Barta's bound for the XXZ model on an open chain of 14

For 14 spins 1/2, H = Σ (SᵢˣSⱼˣ + SᵢʸSⱼʸ + 2 SᵢᶻSⱼᶻ) over 13 bonds: 1–2, 2–3, 3–4, 4–5, 5–6, 6–7, 7–8, 8–9, 9–10, 10–11, 11–12, 12–13, 13–14. Bound the lowest energy E with total Sᶻ = 0, and the step from E to the lowest energy with Sᶻ = 1.

Bounds are rounded outwards (lower ones down, upper ones up) unless marked “about”, and the stars' minima are rounded down. Errors and the step's range come from the printed bounds.

Rotating the sublattice {1,3,5,7,9,11,13} by π about z (Marshall) makes every exchange element −1/2, so E ≥ min Hψ/ψ for any ψ > 0 on the 3432 configurations with 7 spins down. If a counts antiparallel bonds, ψ = 1 has Hψ/ψ = 6.5 − 1.5a. As a is at most 13 and averages 13×2×7×7/(14×13) = 7, −13 ≤ E ≤ −4.000.

Take ψ = tᵃ with t = 1.66. Exchanging an antiparallel bond's spins adds −½t^(the change in a) to the diagonal energy. The worst configuration at each a:
a | configurations | down spins of the worst | Hψ/ψ
13 | 2 | {1,3,5,7,9,11,13} | −6.5 − ½(2t⁻¹ + 11t⁻²) ≥ −9.099
12 | 12 | {2,3,5,7,9,11,13} | −5.5 − ½(t + 1 + t⁻¹ + 9t⁻²) ≥ −8.765
11 | 72 | {1,4,5,7,9,11,13} | −4.5 − ½(t² + t + 1 + t⁻¹ + 7t⁻²) ≥ −8.780
10 | 180 | {2,3,6,7,9,11,13} | −3.5 − ½(2t² + t + 1 + t⁻¹ + 5t⁻²) ≥ −8.795
9 | 450 | {1,4,5,8,9,11,13} | −2.5 − ½(3t² + t + 1 + t⁻¹ + 3t⁻²) ≥ −8.809
8 | 600 | {2,3,6,7,10,11,13} | −1.5 − ½(4t² + t + 1 + t⁻¹ + t⁻²) ≥ −8.824
7 | 800 | {1,4,5,8,9,12,13} | −0.5 − ½(5t² + 2t) ≥ −9.049
6 | 600 | {2,3,4,7,8,11,12} | 0.5 − ½(5t² + t) ≥ −7.219
5 | 450 | {1,2,3,6,7,10,11} | 1.5 − ½(5t²) ≥ −5.389
4 | 180 | {3…7,10,11} | 2.5 − ½(4t²) ≥ −3.012
3 | 72 | {1…5,8,9} | 3.5 − ½(3t²) ≥ −0.634
2 | 12 | {3…9} | 4.5 − ½(2t²) ≥ 1.744
1 | 2 | {1…7} | 5.5 − ½(t²) ≥ 4.122
So E ≥ −9.099. Raising t worsens the row a = 7, and lowering it a = 13. Numerically, those values of a hold 0.32% and 29% of the true state's weight.

For comparison, a star of d bonds with Sᶻ = m has its lowest level at −Δ/4 − ½√((d+1)²/4 + (Δ² − 1)m²) if |m| ≤ (d − 1)/2, where Δ = 2 is the zz coupling. Its polarized states, at Δd/4, lie higher. H is the sum of the stars of 1 and 2 bonds around {1,3,5,7,9,11,13}, with the minima −0.5 − 2/4 and −0.5 − ½√(1.5² + 3×0.5²), so E ≥ −1 − 6×1.367 = −9.202.

The eigenvector certifies −8.28322 ≤ E ≤ −8.28321. Barta's and Rayleigh's bounds, each optimized, with parameters counted after symmetry and errors relative to that upper end:
  tᵃ (1 parameter): −9.088 (9.7%) and −7.913 (4.5%)
  a factor per bond (7 parameters): −8.920 (7.7%) and −8.039 (2.9%)
  + pairs at distance 2 (13 parameters, 0.2 s): −8.913 (7.6%) and −8.082 (2.4%)
  + all pairs (42 parameters, 0.7 s): −8.382 (1.2%) and −8.2799 (0.040%)
Rayleigh's best t is about 2.322, and at its unrounded value Barta's bound is about −16.3.

With 6 spins down, such functions give [−7.904, −7.8367]. So by them alone the step lies between −7.904 + 8.2799 = 0.3759 and −7.8367 + 8.382 = 0.5453. That sector's eigenvector certifies [−7.83828, −7.83827], and the two eigenvectors narrow the difference to [0.44493, 0.44495].